Four polarized electrons on a sphere around a monopole

Four polarized electrons move on a continuous sphere of radius R = 2 bohr, pierced evenly by seven flux quanta (all Landau levels, no Zeeman term). In units of R and ħ²/mR², and with kinetic momenta π, H = Σ½πᵢ² + ΣV over six pairs, with V = 2/r along the chord r. E is the lowest level with L = 8.

Bounds are rounded outwards (lower ones down, upper ones up). Gaps come from the printed numbers.

Shells l = 7/2, 9/2, 11/2, 13/2, … have energies 1.75, 6.25, 11.75, 18.25, … This symmetry first occurs in the configuration (7/2)⁴, and has 1, 4, 10, 5, 7, 22, 6, … multiplets at kinetic energies 7, 11.5, 16, 17, 20.5, 21.5, 23.5, … So r ≤ 2 gives E ≥ 7 + 6 × 1 = 13.

In Legendre polynomials 1/r = ΣPₖ and r = 4/3 − (4/5)P₁ − (4/21)P₂ − (4/45)P₃ − (4/77)P₄ − … By exchange symmetry and angular momentum J, that state and the first of some other symmetries have these numbers of pairs.
pair | J | ⟨1/r⟩ = ⟨P₀⟩ + ⟨P₁⟩ + … | ⟨r⟩ | L = 8 | L = 6 | L = 5 | L = 0
(7/2)², antisymmetric | 0 | 1 − 7/9 + 7/15 − 7/33 + 7/99 + … = 8/15 | 32/17 | 0 | 1/2 | 0 | 3/2
(7/2)², antisymmetric | 2 | 1 − 17/27 + 49/225 − 1/99 − 7/297 + … ≈ 0.562176 | 1.79741 | 10/21 | 5/6 | 8/7 | 5/6
(7/2)², antisymmetric | 4 | 1 − 23/81 − 7/45 + 101/1089 + 7/891 + … ≈ 0.653032 | 1.58174 | 129/77 | 3/2 | 192/77 | 3/2
(7/2)², antisymmetric | 6 | 1 + 7/27 − 7/45 − 119/1089 − 7/297 + … ≈ 0.968784 | 1.16656 | 127/33 | 19/6 | 26/11 | 13/6
For L = 8, first order is 7 + 2 × (0.26770 + 1.09404 + 3.72835), so E ≤ 17.181. Bazley's V ≥ Π(ΠV⁻¹Π)⁻¹Π, with Π projecting on this configuration, puts 1/⟨r⟩ for ⟨1/r⟩, giving 7 + 2 × (0.26493 + 1.05917 + 3.29900) ≈ 16.246, but the untouched levels start at 11.5, so only that much is proved.

Projecting V + c on all products under a kinetic cut leaves the others above cut − 6c. For example 1/(V + 3.5) ≈ 0.193 − 0.0471P₁ − 0.0291P₂ − 0.0197P₃ − … Against Rayleigh–Ritz there, relative to the Coulomb shift 9.85:
cut | multiplets | c | lower | upper | gap | time
16 | 5 | 0 | 16.000 | 16.915 | 9.3% | 30 ms
21.5 | 27 | 0.7 | 16.755 | 16.873 | 1.2% | 80 ms
26 | 57 | 1.5 | 16.799 | 16.858 | 0.60% | 0.12 s
31.5 | 136 | 2.4 | 16.818 | 16.852 | 0.35% | 0.29 s
38 | 287 | 3.5 | 16.828 | 16.850 | 0.22% | 1.1 s
At the last cut c = 0 would give 16.813. Altogether 16.828 ≤ E ≤ 16.850. In the trial state's main configurations, the projected (and trial) state has weight 0.947 (0.945) in (7/2)⁴, 0.048 (0.049) in (7/2)³(9/2) and 0.003 (0.003) in (7/2)²(9/2)², and its pairs average P₁ ≈ −0.035 (−0.036), P₂ ≈ −0.130 (−0.130) and P₃ ≈ −0.038 (−0.039).

The same method encloses those other symmetries' lowest levels.
symmetry | first in | first order | lowest level | against E
L = 6 | (7/2)⁴ | 7 + 2 × (0.26667 + 0.46848 + 0.97955 + 3.06782) ≈ 16.565 | [16.301, 16.329] | 0.499 to 0.549 below
L = 5 | (7/2)⁴ | 7 + 2 × (0.64249 + 1.62834 + 2.28985) ≈ 16.121 | [15.920, 15.942] | 0.886 to 0.930 below
L = 0 | (7/2)⁴ | 7 + 2 × (0.80000 + 0.46848 + 0.97955 + 2.09903) ≈ 15.694 | [15.566, 15.600] | 1.228 to 1.284 below